Bazley's bounds for two particles on a sphere around a magnetic monopole, with van der Waals repulsion

Two charged particles on a sphere that is pierced evenly by two flux quanta have H = ½(π₁² + π₂²) + V, with V = 200/r⁶ along the chord r, for unit radius. The π are kinetic momenta, every Landau level is kept, and there is no Zeeman term. E is the lowest level with total angular momentum 0, whose states are spatially symmetric.

Bounds are rounded outwards (lower ones down, upper ones up). Gaps come from the printed numbers.

Write the state as f(r) times the free state in the lowest Landau level. On f, H = 1 + K + V, and means ⟨…⟩ have the weight r⁵ on [0, 2]. Here Krᵏ = ¼k(k + 6) rᵏ − k(k + 4) rᵏ⁻², so Kr² = −12 + 4r². ⟨Krᵏ⟩ = 0 gives ⟨r²⟩ = 3, ⟨r⁴⟩ = 48/5, ⟨r⁶⟩ = 32, ⟨r⁸⟩ = 768/7 and ⟨r¹⁰⟩ = 384.

K has eigenfunctions f₀ = 1 and f₁ = 1 − (1/3)r², at 0 and 4, and ⟨f₁²⟩ = ⟨1 − (2/3)r² + (1/9)r⁴⟩ = 1 − 2 + 16/15 = 1/15. If P projects on the first n, Schwarz's inequality gives Bazley's V ≥ P(PV⁻¹P)⁻¹P. K plus this smaller operator is an n × n matrix with all other levels untouched, so its levels are lower bounds. V⁻¹ = r⁶/200 needs
⟨f₀|r⁶|f₀⟩ = ⟨r⁶⟩ = 32
⟨f₀|r⁶|f₁⟩ = ⟨r⁶ − (1/3)r⁸⟩ = 32 − 256/7 = −32/7
⟨f₁|r⁶|f₁⟩ = ⟨r⁶ − (2/3)r⁸ + (1/9)r¹⁰⟩ = 32 − 512/7 + 128/3 = 32/21.
Normalized, V⁻¹ ≈ [[0.1600, −0.08853], [−0.08853, 0.1143]], which is inverted before rounding.
n = 1 gives the level 200/32 ≈ 6.250, but f₁ stays at 4, so only E − 1 ≥ 4.
For n = 2, inverting and adding K gives [[10.9375, 8.4722], [8.4722, 19.3125]], with lowest eigenvalue 15.125 − √(4.1875² + 8.4722²) ≈ 5.674 < 10, so E − 1 ≥ 5.674.

Against the weight's r⁵, ⟨r⁻⁶⟩ diverges, so first-order theory gives no upper bound. Here are the bounds on E − 1, with gaps relative to V's shift of this level, about 5.79.
n | lower | below the final upper bound
1 | 4.000 | 31%
2 | 5.674 | 2.0%
4 | 5.7895 | 0.025%
8 | 5.7909151 | 6.3×10⁻⁵%
16 | 5.7909187683 | 3.3×10⁻⁸%
32 | 5.7909187685 | 2.9×10⁻⁸%
Inner projections and Rayleigh–Ritz on 16 powers of r, odd ones included and the trial ones starting at r (0.11 s), give 5.7909187677 ≤ E − 1 ≤ 5.7909187702. Altogether 6.7909187685 ≤ E ≤ 6.7909187702.